Spin conditions in density-matrix bounds: triazene (H₂NNNH) with its H1–N1–N2–N3 dihedral at 55°, (6e, 6o)

The model geometry is planar Cs, with these bond lengths in Å: N1–N2 1.32; N2–N3 1.24; N1–H1 1.02; N1–H2 1.01; N3–H3 1.04. Angles: N3–N2–N1 120°, H1–N1–N2 122°, H2–N1–N2 117°, H3–N3–N2 112°. Dihedrals: N3–N2–N1–H1 0°, H3–N3–N2–N1 0°. From there the two halves turn rigidly about N1–N2, until the dihedral H1–N1–N2–N3 is 55°. H is the Coulomb Hamiltonian of 6 electrons in the 6 natural orbitals of a CASSCF/def2-SVP solution, averaged equally over triplet and singlet, with 9 inner orbitals kept full. This finite model is defined by its integrals in double precision, and its lower bounds say nothing about the continuum.

Orbitals (main atomic weights):
1: σ(N1–N2); N2 2p 42%, N1 2p 34%
2: σ(N3–H3); N3 2p 50%, H3 1s 33%
3: mixed; N3 2p 40%, N2 2p 35%
4: π*(N2–N3); N2/N3 2p 92%
5: σ*(N3–H3); H3 1s 55%, N3 2p 28%
6: σ*(N1–N2); N2 2p 35%, N1 2p 29%, N1 2s 15%

The determinant Φ with occupations |221100⟩ and unpaired spins up lies at −164.7552 hartree. E is H's lowest triplet eigenvalue, in millihartree (mEh) from there, and −E will be called the correlation energy. How much does each way of imposing the spin tighten the lower bound, and can the bounds order the triplet and the singlet of this H?

Energy bounds are rounded outwards (lower ones down, upper ones up). The gaps and percentages that follow come from the printed numbers.

⟨H⟩ is linear in the one- and two-electron density matrices (the moments), so its minimum under conditions that every state obeys is a lower bound, here certified in interval arithmetic. The minimizing moments are called the optimum. With annihilators a, occupations n = a†a and their total N, ⟨B†B⟩ ≥ 0 for any linear combination B of monomials aa (D), a†a† (Q) or a†a (G). For aaa (T1) or a†aa (T2), the three-electron terms cancel in ⟨B†B + BB†⟩ ≥ 0. T2′ is ⟨B†B + CC†⟩ ≥ 0, where C is of type a†aa and B adds single annihilators to it.

Full CI (189 triplet functions) gives a state Ψ with the leading weights |221100⟩ 0.979, |201120⟩ 0.0081, |021102⟩ 0.0055, |111120⟩ 0.0010, |111102⟩ 0.00087, |202110⟩ 0.00057 and occupations 1.984, 1.977, 1.001, 1.001, 0.022, 0.016. Ψ proves E ≤ −39.164 and is numerically exact, so a lower bound's gap to that is its own slack. The lowest singlet (led by |222000⟩ 0.925, |220200⟩ 0.048) is at most −167.688, the lowest quintet (led by |211110⟩ 0.963, |121110⟩ 0.027) is at most 636.1 and the lowest septet (led by |111111⟩ 1.00) is at most 1547.7.

With only ⟨X(N − 6)⟩ = 0, for X = 1 or a†a, every spin is admitted, so the singlet caps the bound at −167.688. ⟨X(S_z − 1)⟩ = 0 admits every S ≥ 1. ⟨S²⟩ = 2 on spin-averaged moments admits mixtures, such as 2/3 singlet and 1/3 quintet (2/3×0 + 1/3×6 = 2). Those trial states give 2/3×(−167.688) + 1/3×636.1 ≈ 100.2, which is above E, so this mixture does no harm. One can also fix ⟨S²⟩ together with any S_z of the triplet. In the top component, S_z = 1, which is Ψ's and has 4 ↑ and 2 ↓ electrons, ⟨S₋S₊⟩ = 2 − 1×2 = 0, so ⟨XS₊⟩ = 0 as well.

Lower bounds on E, with gaps over the correlation energy (– was not run):
imposed | moments | DQG | DQG+T1 | DQG+T1+T2′ | seconds | ⟨S²⟩ at DQG
no spin | 372 | −173.1 (342%) | −168.6 (330%) | −167.8 (328%) | 0.2/0.2/1.8 | 0.01
S², averaged | 372 | −49.18 (26%) | −40.478 (3.4%) | −39.417 (0.65%) | 0.1/0.3/1.8 | 2.00
S_z = 1 alone | 948 | −39.781 (1.6%) | −39.210 (0.12%) | – | 0.9/1.3 | 2.00
S², S_z = 0 | 948 | −48.97 (25%) | −40.062 (2.3%) | – | 0.6/1.2 | 2.00
S², S_z = 1, S₊ | 948 | −39.764 (1.5%) | −39.208 (0.11%) | −39.167 (0.0077%) | 0.6/1.1/8.9 | 2.00

The top component closes 94% of the averaged DQG gap. In a true triplet, the projection theorem gives that component's n↑, n↓ = n/2 ± 1/2 ⟨s·S⟩ for an orbital with occupation n and spin s. At the DQG optima (uncertified):
orbital | n↑, n↓ in Ψ | top component | averaged n | averaged ⟨s·S⟩ | implied n↑, n↓
1 | 0.993, 0.991 | 0.992, 0.991 | 1.978 | 0.007 | 0.993, 0.986
2 | 0.990, 0.987 | 0.990, 0.987 | 1.966 | 0.015 | 0.991, 0.976
3 | 0.999, 0.002 | 0.998, 0.003 | 1.041 | 0.977 | 1.009, 0.032
4 | 0.999, 0.002 | 0.998, 0.002 | 0.961 | 0.977 | 0.969, −0.008
5 | 0.012, 0.010 | 0.012, 0.010 | 0.033 | 0.014 | 0.024, 0.010
6 | 0.008, 0.007 | 0.009, 0.007 | 0.022 | 0.010 | 0.016, 0.006
No triplet has n₃↑ = 1.009 or n₄↓ = −0.008.

Even in the top component, the DQG optimum violates T1, for example on orbitals 1 [σ(N1–N2)], 2 [σ(N3–H3)] and 6 [σ*(N1–N2)]. Take B₁ = a₆↑a₂↓a₂↑ and B₂ = a₆↑a₂↑a₁↓ (braces are anticommutators).
rounded mean of | Ψ | DQG
{B₁†, B₁} = n₂↑n₂↓n₆↑ + (1−n₂↑)(1−n₂↓)(1−n₆↑) = 1 − n₂↑ − n₂↓ − n₆↑ + n₂↑n₂↓ + n₂↑n₆↑ + n₂↓n₆↑ | 0.0156 | 0.0117
{B₂†, B₂} = n₁↓n₂↑n₆↑ + (1−n₁↓)(1−n₂↑)(1−n₆↑) | 0.0013 | 0.0002
{B₁†, B₂} = −[n₂↑n₆↑ − (1−n₂↑)(1−n₆↑)]a†₂↓a₁↓ = (1 − n₂↑ − n₆↑)a†₂↓a₁↓ | 0.0040 | 0.0031
In the last column the cross term's size exceeds the Cauchy–Schwarz limit √(0.0117×0.0002) = 0.0015. For B = B₁ − 3B₂, ⟨B†B + BB†⟩ = 0.0117 + 9×0.0002 − 6×0.0031 = −0.0051, against 0.0033 in Ψ. Alone, this 2×2 block gives E ≥ −39.762, closing 0.3% of the gap.

There too, the DQG optimum violates T2, for example on orbitals 1 [σ(N1–N2)], 2 [σ(N3–H3)], 5 [σ*(N3–H3)] and 6 [σ*(N1–N2)]. Take B₁ = a†₅↓a₆↑a₂↓ and B₂ = a†₅↓a₆↑a₁↓.
rounded mean of | Ψ | DQG
{B₁†, B₁} = n₂↓(1−n₅↓)n₆↑ + (1−n₂↓)n₅↓(1−n₆↑) = n₅↓ − n₂↓n₅↓ + n₂↓n₆↑ − n₅↓n₆↑ | 0.0165 | 0.0128
{B₂†, B₂} = n₁↓(1−n₅↓)n₆↑ + (1−n₁↓)n₅↓(1−n₆↑) | 0.0016 | 0.0006
{B₁†, B₂} = [(1−n₅↓)n₆↑ − n₅↓(1−n₆↑)]a†₂↓a₁↓ = −(n₅↓ − n₆↑)a†₂↓a₁↓ | −0.0046 | −0.0038
In the last column the cross term's size exceeds the Cauchy–Schwarz limit √(0.0128×0.0006) = 0.0028. For B = B₁ + 3B₂, ⟨B†B + BB†⟩ = 0.0128 + 9×0.0006 − 6×0.0038 = −0.0046, against 0.0033 in Ψ. Alone, this 2×2 block gains next to nothing.

With averaged moments, the DQG optimum violates T1, for example on orbitals 2 [σ(N3–H3)], 4 [π*(N2–N3)] and 5 [σ*(N3–H3)]. For B = a₅↑a₄↓a₂↑, {B†, B} = n₂↑n₄↓n₅↑ + (1−n₂↑)(1−n₄↓)(1−n₅↑) = 1 − n₂↑ − n₄↓ − n₅↑ + n₂↑n₄↓ + n₂↑n₅↑ + n₄↓n₅↑ has the mean 0.001 in the averaged Ψ, but −0.003 in that optimum.

The singlet is bounded with averaged moments and ⟨S²⟩ = 0. With the top component's bounds and the two trial energies, that encloses its height above the triplet.
conditions | singlet ≥ | at least | at most
DQG | −172.37 | −172.37 − (−39.164) = −133.206 | −167.688 − (−39.764) = −127.924
DQG+T1 | −168.516 | −168.516 − (−39.164) = −129.352 | −167.688 − (−39.208) = −128.480
DQG+T1+T2′ | −167.749 | −167.749 − (−39.164) = −128.585 | −167.688 − (−39.167) = −128.521
DQG proves that the singlet is the lower of the two in these orbitals, and the last rung pins the splitting to a width of 0.064, or 0.050% of the trial energies' difference.